Is there a gap in a four-state chain with the moves 00 ↔ 21, 01 ↔ 23 and 03 ↔ 11?

Each site of an infinite chain has the states |0⟩, |1⟩, |2⟩, |3⟩, and H = Σhᵢ, where hᵢ acts on 2 consecutive sites as P₁ + P₂ + P₃ + P₄, with orthogonal projectors on
P₁: 2|00⟩ − |21⟩
P₂: 3|01⟩ − 2|23⟩
P₃: |03⟩ − 2|11⟩
P₄: the span of |02⟩, |13⟩, |20⟩
Bound Δ, the infimum of the positive spectrum over all finite defects and domain walls between zero-energy states.

All bounds are rounded outwards (lower ones down, upper ones up). The percentage width comes from the printed bounds.

The moves conserve the count N(1) − N(2) + 2N(3). Up to period 3, the repeating patterns on which no term acts are 2 and 3.

Upper bounds. H maps a finite defect in such patterns only to other shapes and positions of it, and any positive level among these is at least Δ. A search of thousands of defects for low levels gave these examples:
- …222 1 222… and …222 00 222… form a closed class, which stays in place. On it 5H = [[1,−2], [−2,14]]. Here the lowest level is (15 − √185)/10 ≤ 0.1399.
- …333 0 333… and …333 11 333… form a closed class, which stays in place. On it 5H = [[1,−2], [−2,9]]. Here the lowest level is (5 − 2√5)/5 ≤ 0.1056.
- …333 0031 222…, …333 2131 222…, …333 0111 222…, …333 2311 222…, …333 0103 222… and …333 2303 222… form a closed class, which stays in place. On it 65H = [[65,−26,−26,0,0,0], [−26,78,0,0,0,0], [−26,0,149,−30,−26,0], [0,0,−30,72,0,−26], [0,0,−26,0,58,−30], [0,0,0,−26,−30,33]]. Here the lowest level is at most 0.0265464.

On 3 sites, h₁+h₂ splits the strings on which it acts into connected classes:
000 021 210: [[8,−2,−2], [−2,6,0], [−2,0,1]]/5, characteristic polynomial (x − 1)(25x² − 50x + 4), eigenvalues (5 − √21)/5, 1, (5 + √21)/5
001 023 203 211: [[97,−30,0,−26], [−30,85,0,0], [0,0,78,−26], [−26,0,−26,65]]/65, characteristic polynomial (x − 1)(x − 2)(325x² − 650x + 253), eigenvalues (65 − 6√26)/65, 1, (65 + 6√26)/65, 2
002 212 (and 2 more with this spectrum): [[9,−2], [−2,1]]/5, characteristic polynomial 5x² − 10x + 1, eigenvalues (5 − 2√5)/5, (5 + 2√5)/5
003 011 213 231: [[65,−26,−26,0], [−26,97,0,−30], [−26,0,78,0], [0,−30,0,20]]/65, characteristic polynomial 325x⁴ − 1300x³ + 1653x² − 706x + 64, eigenvalues 0.123, 0.621, 1.38, 1.88
010 230 (and 8 more with this spectrum): [[9,−6], [−6,4]]/13, eigenvalues 0, 1
013 233 (and 1 more with this spectrum): [[22,−6], [−6,4]]/13, characteristic polynomial 13x² − 26x + 4, eigenvalues (13 − 3√13)/13, (13 + 3√13)/13
020 (and 1 more with this spectrum): 2
022 (and 10 more with this spectrum): 1
031 103 111: [[1,0,−2], [0,1,−2], [−2,−2,8]]/5, eigenvalues 0, 1/5, 9/5

Lower bounds. Let εₘ be the least nonzero level of m consecutive terms with open ends. Terms more than 1 apart commute, so their products are ≥ 0, and ‖h‖ ≤ 1. Squaring the block and adding its translates, as Knabe did, then gives Δ ≥ (mεₘ − 1)/(m − 1), which no length below makes positive. More flexibly, a semidefinite program makes Σᵢⱼhᵢhⱼ/(m − |i − j|) − γΣhᵢ/m + Y⊗1 − 1⊗Y ≥ 0 on the block, where Y acts on the excited states of m − 1 terms, within each class of strings that they connect. Over all translates Y cancels and only distant products are missing, so H² ≥ γH and Δ ≥ γ.
m | largest matrix | εₘ ≥ | in the class of | unknowns in Y | γ | seconds
2 | 4 | 0.0834 | 000 | 6 | fails (≈ −0.82) | 0.03
3 | 7 | 0.0265 | 0031 | 66 | fails (≈ −0.050) | 0.1
4 | 11 | 0.0265 | 00310 | 427 | 0.0152 | 1
5 | 18 | 0.0265 | 003100 | 2468 | 0.0265463 | 9

What mattered at m = 4. Each version of that inequality is limited by a worst block state (uncertified), whose products at distance 0, 1, … add up to about the best γ, in units of its energy. With Y = 0 it has 14, 42, 36, 8% of its energy on successive terms (averaged over degenerate states), whereas Y forces equal shares.
version | % of its energy in the leading parts of h | products by distance | γ
Y = 0 | P₃: 68, P₁: 17, P₂: 11, P₄: 4 | 1.000, −1.391, 0.158, ≈0 | none
no products beyond distance 1 | P₃: 100 | 1.000, −1.265 | none
full | P₃: 76, P₁: 11, P₂: 10, P₄: 3 | 1.0000, −1.1143, 0.1281, 0.0015 | 0.0152

So 0.0265463 ≤ Δ ≤ 0.0265464, a width of under 0.001% of the upper bound.